Bosons at fillings 2/3, 1 and 4 of the lowest Landau level, with V₀ = 1, V₂ = 0.3, V₄ = 0.1 and V₆ = 0.5

Spinless bosons on the infinite plane are confined to the lowest Landau level, with ν particles per flux quantum. A pair with relative angular momentum m costs Vₘ, with V₀ = 1, V₂ = 0.3, V₄ = 0.1 and V₆ = 0.5, and all others zero. We bound e, the least energy per particle, in this projected model.

Bounds are rounded outwards: lower ones down, and upper ones (the trial states' energies) up. Gaps and percentages come from the printed numbers.

The guiding centres Rⱼ have a structure factor s = ⟨|Σⱼ exp(ik·Rⱼ)|²⟩/N ≥ 0, averaged over angles and without the mean density's peak. Write x = k² and [f] = ∫s f exp(−x/2) dx. A particle has on average aₘ = 2ν − 2(−1)ᵐ + [Lₘ] ≥ 0 partners of relative angular momentum m, with Laguerre's Lₘ(x). The statistics make aₘ = 0 for odd m. With U = L₀ + 0.3L₂ + 0.1L₄ + 0.5L₆ = 19/10 − 4x + (21/5)x² − (26/15)x³ + (19/60)x⁴ − (1/40)x⁵ + (1/1440)x⁶, e = ½ΣVₘaₘ = 1.9ν − 1.9 + [U]/2. Since s ≥ 0, any W ≤ U has [W] ≤ [U]. A certificate is a W whose moment the constraints bound from below. Interval arithmetic proves each inequality for all x > 0.

ν = 2/3.
W = −0.556L₁ − 0.15L₃ + 0.028L₄ − 0.028L₅ + 0.488L₆ = −0.218 − 1.894x + 6.758x²/2 − 9.442x³/6 + 7.208x⁴/24 − 2.9x⁵/120 + 0.488x⁶/720 ≤ U

x | 0.5 | 1 | 2 | 3.5 | 6.8 | 10 | 14.7
U | 0.752 | 0.659 | 1.144 | 0.699 | 6.144 | 9.678 | −21.80
W | −0.499 | −0.030 | 0.996 | 0.697 | 6.133 | 9.520 | −22.03

So [W] = 2.5 + 0.436ν + 0.028a₄ + 0.488a₆, and e ≥ −19/30 + 2093/1500 = 0.762.

ν = 1.
W = −0.54L₁ − 0.14L₃ + 0.02L₄ − 0.03L₅ + 0.49L₆ = −0.2 − 1.91x + 6.75x²/2 − 9.44x³/6 + 7.22x⁴/24 − 2.91x⁵/120 + 0.49x⁶/720 ≤ U

x | 0.5 | 1 | 2 | 3.8 | 6.6 | 10 | 14.1
U | 0.752 | 0.659 | 1.144 | 0.548 | 5.308 | 9.678 | −37.76
W | −0.490 | −0.031 | 0.974 | 0.507 | 5.265 | 8.756 | −42.88

So [W] = 2.44 + 0.4ν + 0.02a₄ + 0.49a₆, and e ≥ 1.42.

ν = 4.
W = −0.52L₁ − 0.16L₃ − 0.04L₅ + 0.47L₆ = −0.25 − 1.62x + 6.17x²/2 − 8.84x³/6 + 6.85x⁴/24 − 2.78x⁵/120 + 0.47x⁶/720 ≤ U

x | 0.5 | 1 | 2 | 4 | 6.2 | 10 | 13.4
U | 0.752 | 0.659 | 1.144 | 0.478 | 3.775 | 9.678 | −38.86
W | −0.456 | 0.005 | 0.930 | 0.354 | 3.739 | 8.994 | −40.44

So [W] = 2.38 + 0.5ν + 0.47a₆, and e ≥ 5.7 + 2.19 = 7.89.

From above, a condensate with one vortex in each cell of area 2π has e = νΣU(G²) exp(−G²/2), over all reciprocal vectors. The triangular lattice's first shells, of six each, have G² = 4π/√3 times 1, 3 and 4, where U = 8.129, 6814 and 85910. The table sums all shells, unrounded, and its rectangular lattice is the best of 93 shapes tried. Laughlin's 1/p state has aₘ = 0 for m < p, so its energy is at most the largest that the constraints then allow.

State | ν = 2/3 | ν = 1 | ν = 4
triangular vortex lattice | 2.82 | 4.23 | 16.89
square vortex lattice | 1.97 | 2.96 | 11.81
rectangular vortex lattice, sides 1 : √3 | 1.59 | 2.38 | 9.51
domains of Laughlin's 1/2 and a vortex lattice | 1.90 (lattice at ν = 3/4) | 2.85 (lattice at ν = 5/4) | –

Optimized lower bounds follow, first from the pair constraints up to a given m, and last with one group of them left out.

Constraints | ν = 2/3 | ν = 1 | ν = 4 | Time
m ≤ 6 | 0.76 | 1.47 | 7.97 | 0.03 s
m ≤ 7 | 0.76 | 1.47 | 7.97 | 0.03 s
m ≤ 11 | 0.79 | 1.51 | 8.07 | 0.05 s
m ≤ 15 | 0.79 | 1.52 | 8.08 | 0.06 s
m ≤ 19 | 0.79 | 1.52 | 8.08 | 0.07 s
m ≤ 19 without the statistics' zeros | 0 | 0 | 4.97 | –
m ≤ 19 without aₘ ≥ 0 | −0.69 | −0.06 | 5.55 | –

With gaps relative to the best trial energy:
At ν = 2/3, 0.79 ≤ e ≤ 1.59 (50%).
At ν = 1, 1.52 ≤ e ≤ 2.38 (36%).
At ν = 4, 8.08 ≤ e ≤ 9.51 (15%).

The first amplitudes at the relaxations' optima are uncertified, and 0 means under 0.0005.

m | 0 | 2 | 4 | 6
ν = 2/3: aₘ with pair constraints | 0 | 4.93 | 1.16 | 0
in the best trial state | 1.79 | 2.36 | 4.68 | 0.41
ν = 1: aₘ with pair constraints | 0.77 | 6.82 | 2.27 | 0
in the best trial state | 2.68 | 3.54 | 7.02 | 0.62
ν = 4: aₘ with pair constraints | 8.02 | 22.16 | 15.00 | 0
in the best trial state | 10.71 | 14.16 | 28.08 | 2.47